A spin glass with local fields on the Cairo pentagonal lattice, repeating every 24 sites

The infinite Cairo pentagonal lattice has sites (0,0), (4,4) of type A and (1,−3), (−3,−1), (3,1), (−1,3) of type B, repeated with periods (8,0) and (0,8), with metric R² = x² + y². Spins σ = ±1 have H = −Σ J σσ′ − Σ η σ, with bonds on the pairs at R² = 8 and those at 10. The couplings have periods (16,0) and (0,16). A cell's sites are a (1,−3), b (9,−3), c (−3,−1), d (5,−1), e (0,0), f (8,0), g (3,1), h (11,1), i (−1,3), j (7,3), k (4,4), l (12,4), m (1,5), n (9,5), o (−3,7), p (5,7), q (0,8), r (8,8), s (3,9), t (11,9), u (−1,11), v (7,11), w (4,12), x (12,12). Two letters name a bond, which may cross into the next cell. Unless listed, J = 1 and η = 0.

Sample 1: J = −1 on fj, gk, ot, rt, ux, vw; η = −1 on j, m, n; η = 1 on g, o, q; η = −2 on r, x; η = 2 on e.
Sample 2: J = −1 on au; η = −1 on q, w; η = −2 on b, c; η = 2 on e, k, o, t.
Sample 3: J = −1 on fj, hl, jk, tx; η = −1 on e, w; η = 1 on k, q; η = −2 on g, m, r; η = 2 on j, n, p, t.
Sample 4: J = −1 on dw, fj, ot, sw, vw; η = −1 on a, o, s; η = −2 on k, t; η = 2 on d, i, w.

Bound each sample's ground-state energy per cell, E₀, over all configurations of the infinite lattice.

Per cell, E = −S + 2W, where S is the sum of the strengths |J| and |η|, and W is that sum over the broken (positive) terms. A loop with a negative product of J, or a path [a…b] with a negative product of J and its two end fields, must break one of these terms. If such loops and paths are weighted so that those through each term add to at most its strength, their total weight is at most W. Those tried here repeat no letter, paths have at most 6 terms, and loops must close in the infinite lattice.

Sample 1 has S = 52. Its shortest candidate has 3 terms ([mq]), and the best weights give W ≥ 1. Breaking mq in every cell would pay for it, but gives [ecx] no break. Allowing up to 4, 5 terms (7, 28 candidates) gives 4, 7.
The certificate puts weight 1 on [mq], [nlo], [rtx], aecxu, egkmi, prvws, [jfbx]. So E₀ ≥ −52 + 2·7 = −38.
Setting σ = −1 only on b, j, k, m, n, p, r, t, v, x breaks bf, cx, im, ln, mq, ps, rt, so W = 7 and E₀ = −38. The shortest loops and paths proved 14% of W. A ground state can break terms with spare strength only at zero density, and here these are aw, bv, ch, df, dg, dw, fh, hl, il, jk, jn, kp, nr, oq, ot, qs, qu, e, g, r.

Sample 2 has S = 54. Its shortest candidates have 3 terms ([ce], [oq]), and the best weights give W ≥ 2. Breaking ce, oq in every cell would pay for these, but gives [bxt] no break. Allowing up to 4, 5 terms (7, 25 candidates) gives 4, 7.
The certificate puts weight 1 on [ce], [oq], [bxt], auqsw, [bfjk], [chlo], [trvw]. So E₀ ≥ −54 + 2·7 = −40.
Setting σ = +1 on the whole cell breaks au, b, c, q, w (a single letter is a field), so W = 7 and E₀ = −40. The shortest loops and paths proved 29% of W. Strength is spare on ae, bv, cx, df, dg, dw, eg, ei, fh, gk, il, im, jn, km, kp, ln, mq, nr, ot, pr, ps, ux, e, k.

Sample 3 has S = 58. Its shortest candidates have 3 terms ([gk], [jk], [km], [mq], [nr], [pr], [rt]), and the best weights give W ≥ 4. Breaking mq, k, r in every cell would pay for these, but gives [gkp] no break. Allowing up to 4, 5 terms (16, 40 candidates) gives 6, 8.
The certificate puts weight 1 on [km], [mq], [nr], [rt], [gkp], [psw], ceilh, oquxt. So E₀ ≥ −58 + 2·8 = −42.
Setting σ = +1 only on j, l, n, o, t breaks il, nr, oq, rt, k, p, q, so W = 8 and E₀ = −42. The shortest loops and paths proved 50% of W.

Sample 4 has S = 53. Its shortest candidates have 3 terms ([aw], [dw], [ot]), and the best weights give W ≥ 3. Breaking aw, dw, ot in every cell would pay for these, but gives [aei] no break. Allowing up to 4, 5 terms (9, 20 candidates) gives 5, 7.
The certificate puts weight 1 on [aw], [dw], [dgk], [imk], [ilo], fhlnj, oquxt. So E₀ ≥ −53 + 2·7 = −39.
Setting σ = +1 only on w breaks aw, fj, ot, d, i, so W = 7 and E₀ = −39. The shortest loops and paths proved 43% of W. Strength is spare on ae, au, bf, bv, bx, ce, ch, cx, df, eg, ei, jk, kp, mq, nr, pr, ps, qs, rt, rv, sw, vw, s, t.

All this took 0.2 s, with the cell's loops and paths already listed.